One electron on the bare nuclei of C₂H₄O₂ (SMILES O/C=C/O)

The 8 nuclei of C₂H₄O₂ are fixed by this idealized Z-matrix, in bohr and degrees:
O1
C2 O1 2.6
C3 C2 2.5 O1 122
O4 C3 2.6 C2 122 O1 180
H5 O1 1.85 C2 108 C3 180
H6 C2 2.05 O1 115 H5 0
H7 C3 2.05 C2 123 O1 0
H8 O4 1.85 C3 108 C2 180
One nonrelativistic electron in ℝ³ has H = −½Δ − Σ Zᵢ/rᵢ in atomic units. We enclose the deepest levels of this ion, C₂H₄O₂³¹⁺.

Bounds are rounded outwards (lower ones down, upper ones up). Percentages come from the printed numbers.

Near a nucleus Z, the other 7 attract by Φ + U₁ + U₂ + …, where the multipole Uₗ has the angular mean square (Mₗrˡ)²/(2l+1), so M₁ is the field. Its 1s level should be near e = −Z²/2 − Φ. Distances are shown rounded, but all sums use them unrounded.
O1 and O4: Φ = 6/2.6 + 6/4.46 + 8/6.86 + 1/1.85 + 1/3.93 + 1/5.02 + 1/8.09 ≈ 5.937, so e ≈ −37.937. The fields at O1, 0.89 from C2, 0.30 from C3, 0.29 from H5, 0.17 from O4 and 3 more, combine to M₁ = 1.32; M₂ = 0.416 and M₃ = 0.191.
C2 and C3: Φ = 8/2.6 + 6/2.5 + 8/4.46 + 1/3.63 + 1/2.05 + 1/4.004 + 1/5.94 ≈ 8.452, so e ≈ −26.452. The fields at C2, 1.2 from O1, 0.96 from C3, 0.40 from O4, 0.24 from H6 and 3 more, combine to M₁ = 0.872; M₂ = 0.664 and M₃ = 0.311.

Cutting space into disjoint balls and their exterior, with Neumann conditions, lowers every level. For a nucleus alone in a ball of radius d, the slopes of hydrogen's regular s and p solutions at Zd give floors, in units of Z²: O (d = 1.1) has its first two levels above −0.501×64 and −0.151×64; C (d = 0.9) has its first two levels above −0.504×36 and −0.183×36; H (d = 0.5) has no level under −3.056. In C2's ball the others attract by at most Σ Z/(distance − 0.9) ≈ 8/1.7 + 6/1.6 + 8/3.56 + 1/2.73 + 1/1.15 + 1/3.10 + 1/5.04, which rounds up to 12.5. The exterior's potential is harmonic, so it is lowest on some ball's surface. For each ball, here are that attraction, the floors under its first two levels, and the floor under the potential on its surface.
ball | others | first | second | surface
O1, O4 | 9.3 | −41.4 | −19.0 | −16.6
C2, C3 | 12.5 | −30.7 | −19.1 | −19.2
H5 (the worst H) | 10.6 | −13.7 | – | −12.6
So at most 4 levels lie under ρ = −19.2, set by C2's surface, and the ground energy is at least −41.4, against −512 for the united atom.

With that count, Temple's lower bound lies about σ²/(−19.2 − e) under the energy of a trial function with variance σ². A plain 1s has σ² ≈ M₁²/Z² + 9M₂²/2Z⁴ + 45M₃²/Z⁶. The factor 1 + Σ Uₗ(1/(lZ²) + r/((l+1)Z)), over l ≤ L, cancels those multipoles and gains about 9M₁²/4Z⁴ + 15M₂²/2Z⁶ + 525M₃²/8Z⁸.
O1 and O4: σ² ≈ 1.32²/64 + 0.416²/910 + 0.191²/5825 ≈ 0.027, and with every remainder bounded it is at most 0.028, costing 0.028/18.7 = 0.0015. Polarizing gains 0.00096 + 5.0×10⁻⁶ + 1.4×10⁻⁷, and leaves σ² ≤ 0.00025, 1.7×10⁻⁵, 8.2×10⁻⁶ for L = 1, 2, 3.
C2 and C3: σ² ≈ 0.872²/36 + 0.664²/288 + 0.311²/1037 ≈ 0.023, and with every remainder bounded it is at most 0.024, costing 0.024/7.25 = 0.0033. Polarizing gains 0.0013 + 7.1×10⁻⁵ + 3.8×10⁻⁶, and leaves σ² ≤ 0.0018, 0.00017, 3.3×10⁻⁵ for L = 1, 2, 3.

Lehmann's method treats the 4 functions together: if (H−λ)(H−ρ) is negative on the span of m of them, m levels lie between λ and ρ. Terms between sites are bounded by Cauchy–Schwarz. This and Ritz's upper bounds take 0.4 s of interval arithmetic. The table has each level's enclosure without polarization, its widths before rounding as L grows, and the best enclosure.
level | near | L=0 | widths at L=1, 2, 3 | best | width/Φ
1 | O1/O4 | [−37.9381, −37.9365] | 1×10⁻⁵, 8×10⁻⁷, 4×10⁻⁷ | [−37.9375183, −37.9375178] | 8×10⁻⁶%
2 | O1/O4 | [−37.9381, −37.9365] | 1×10⁻⁵, 8×10⁻⁷, 4×10⁻⁷ | [−37.9375183, −37.9375178] | 8×10⁻⁶%
3 | C2/C3 | [−26.4568, −26.4519] | 0.002, 0.002, 0.001 | [−26.455, −26.453] | 0.02%
4 | C2/C3 | [−26.4552, −26.4504] | 0.002, 0.002, 0.001 | [−26.454, −26.451] | 0.04%

C2 and C3, 2.5 apart, have an element of H − e of at most 0.002 between their functions, which limits the widths more than σ² does. Levels 3 and 4 aren't resolved, and differ by at most 0.0040. The balls' −41.4 was 9.1% too low.